Three lower bounds compared for a quadratic-plus-quartic potential in five dimensions

(a) A particle in five dimensions has H = −∇² + V with V = r⁴/10 + r² (ħ²/2m = 1). E₀ is its lowest energy. Bound E₀ by a solvable potential, by a factorization and by Temple's inequality.
(b) As in (a), with V = r⁴ + r².

Bounds are rounded outwards (lower ones down, upper ones up), and energy variances are rounded up. Gaps, percentages and ratios of misses come from the rounded numbers as printed.

(a) The ground state has no node, so work among radial states. Here ∇²ψ = ψ″ + 4ψ′/r, with weight r⁴.

The harmonic potential V₀ = 36r²/25 has levels eₙ = (6/5)(4n + 5). Since
  V − V₀ + 1/2 = r⁴/10 − 11r²/25 + 1/2 = (1/10)(r² − 11/5)² + 2/125 ≥ 0
min–max gives E₀ ≥ 6 − 1/2 = 11/2.

For real W(r), integrating ‖ψ′ + Wψ‖² by parts gives H = A†A + U, with A = d/dr + W and U = V + div W − W², where div W = W′ + 4W/r (it is enough to treat ψ that vanish near r = 0). As A†A ≥ 0, E₀ ≥ inf U, and a number lies under U if the difference can be written with no negative term. With W = br² + ar, U = (1/10 − b²)r⁴ − 2abr³ + (1 − a²)r² + 6br + 5a, and inf U is largest near a = 1.12 and b = 0.0642. For W = r²/16 + 9r/8,
  div W = 3r/8 + 45/8 and W² = r⁴/256 + 9r³/64 + 81r²/64
  U = 123r⁴/1280 − 9r³/64 − 17r²/64 + 3r/8 + 45/8
  U − 5591/1000 = (r − 8/5)²(123r²/1280 + 267r/1600 + 41/4000) + (97/8000)(r − 4/5)² ≥ 0
so E₀ ≥ 5591/1000 = 5.591.

Let E₁ be the next level in this sector. The harmonic potential V₀ = 16r²/9 has levels eₙ = (4/3)(4n + 5). Since
  V − V₀ + 14/9 = r⁴/10 − 7r²/9 + 14/9 = (7/72)(r² − 4)² + r⁴/360 ≥ 0
min–max gives E₁ ≥ 12 − 14/9 = 94/9. If E₁ ≥ ρ, then (H − E₀)(H − ρ) ≥ 0, so a state of mean energy η < ρ and variance σ² gives Temple's bounds η − σ²/(ρ − η) ≤ E₀ ≤ η.

For ψ = (1 + r²/5)φ with φ = e^(−3r²/4), (H − 6)ψ = (r⁶/50 − 3r⁴/20 + r²/4 − 1/2)φ. Averaging over the normalized φ², ⟨rⁿ⁺²⟩/⟨rⁿ⟩ = (n + 5)/3, so ⟨r²⟩ = 5/3, ⟨r⁴⟩ = 35/9, ⟨r⁶⟩ = 35/3, ⟨r⁸⟩ = 385/9, ⟨r¹⁰⟩ = 5005/27 and ⟨r¹²⟩ = 25025/27. Then
  ‖ψ‖² = ⟨r⁴/25 + 2r²/5 + 1⟩ = 7/45 + 2/3 + 1 = 82/45
  (ψ, (H − 6)ψ) = ⟨r⁸/250 − r⁶/100 − r⁴/10 + 3r²/20 − 1/2⟩ = 77/450 − 7/60 − 7/18 + 1/4 − 1/2 = −263/450
  ‖(H − 6)ψ‖² = ⟨r¹²/2500 − 3r¹⁰/500 + 13r⁸/400 − 19r⁶/200 + 17r⁴/80 − r²/4 + 1/4⟩ = 1001/2700 − 1001/900 + 1001/720 − 133/120 + 119/144 − 5/12 + 1/4 = 1081/5400
so η = 6 + (−263/450)/(82/45) = 4657/820 and σ² = (1081/5400)/(82/45) − (263/820)² < 0.00699. Thus E₀ ≥ 4657/820 − 0.00699/(94/9 − 4657/820) > 5.67780.

So 5.67780 ≤ E₀ ≤ 5.67927, a gap of 0.026% of the zero-point energy. Numerically (uncertified) E₀ ≈ 5.678683. On the same scale the lower bounds 5.50000, 5.59100 and 5.67780 miss it by 3.1%, 1.5% and 0.016%, and the upper by 0.010%. Here Temple's inequality comes 0.087683/0.000883 ≈ 99 times closer than the factorization.

(b) The harmonic potential V₀ = 4r² has levels eₙ = 2(4n + 5). Since
  V − V₀ + 9/4 = r⁴ − 3r² + 9/4 = (r² − 3/2)² ≥ 0
min–max gives E₀ ≥ 10 − 9/4 = 31/4.

With W = br² + ar, U = (1 − b²)r⁴ − 2abr³ + (1 − a²)r² + 6br + 5a, and inf U is largest near a = 1.62 and b = 0.306. For W = r²/4 + 5r/3,
  div W = 3r/2 + 25/3 and W² = r⁴/16 + 5r³/6 + 25r²/9
  U = 15r⁴/16 − 5r³/6 − 16r²/9 + 3r/2 + 25/3
  U − 403/50 = 15r⁴/16 − 5r³/6 − 16r²/9 + 3r/2 + 41/150 = r(r − 6/5)²(15r/16 + 17/12) + (49/180)(r − 1)² + r/225 + 1/900 ≥ 0
so E₀ ≥ 403/50 = 8.06.

With the same comparison to V₀ = 4r², min–max gives E₁ ≥ 18 − 9/4 = 63/4.

For ψ = φ = e^(−9r²/8), (H − 45/4)ψ = (r⁴ − 65r²/16)φ. Averaging over the normalized φ², ⟨rⁿ⁺²⟩/⟨rⁿ⟩ = 2(n + 5)/9, so ⟨r²⟩ = 10/9, ⟨r⁴⟩ = 140/81, ⟨r⁶⟩ = 280/81 and ⟨r⁸⟩ = 6160/729. Then
  (ψ, (H − 45/4)ψ) = ⟨r⁴ − 65r²/16⟩ = 140/81 − 325/72 = −1805/648
  ‖(H − 45/4)ψ‖² = ⟨r⁸ − 65r⁶/8 + 4225r⁴/256⟩ = 6160/729 − 2275/81 + 147875/5184 = 414715/46656
so η = 45/4 − 1805/648 = 5485/648 and σ² = 414715/46656 − (1805/648)² < 1.13. Thus E₀ ≥ 5485/648 − 1.13/(63/4 − 5485/648) > 8.309.

So 8.309 ≤ E₀ ≤ 8.465, a gap of 1.9% of the zero-point energy. Numerically (uncertified) E₀ ≈ 8.3803. On the same scale the lower bounds 7.750, 8.060 and 8.309 miss it by 7.5%, 3.8% and 0.85%, and the upper by 1.0%. Here Temple's inequality comes 0.3203/0.0713 ≈ 4.5 times closer than the factorization.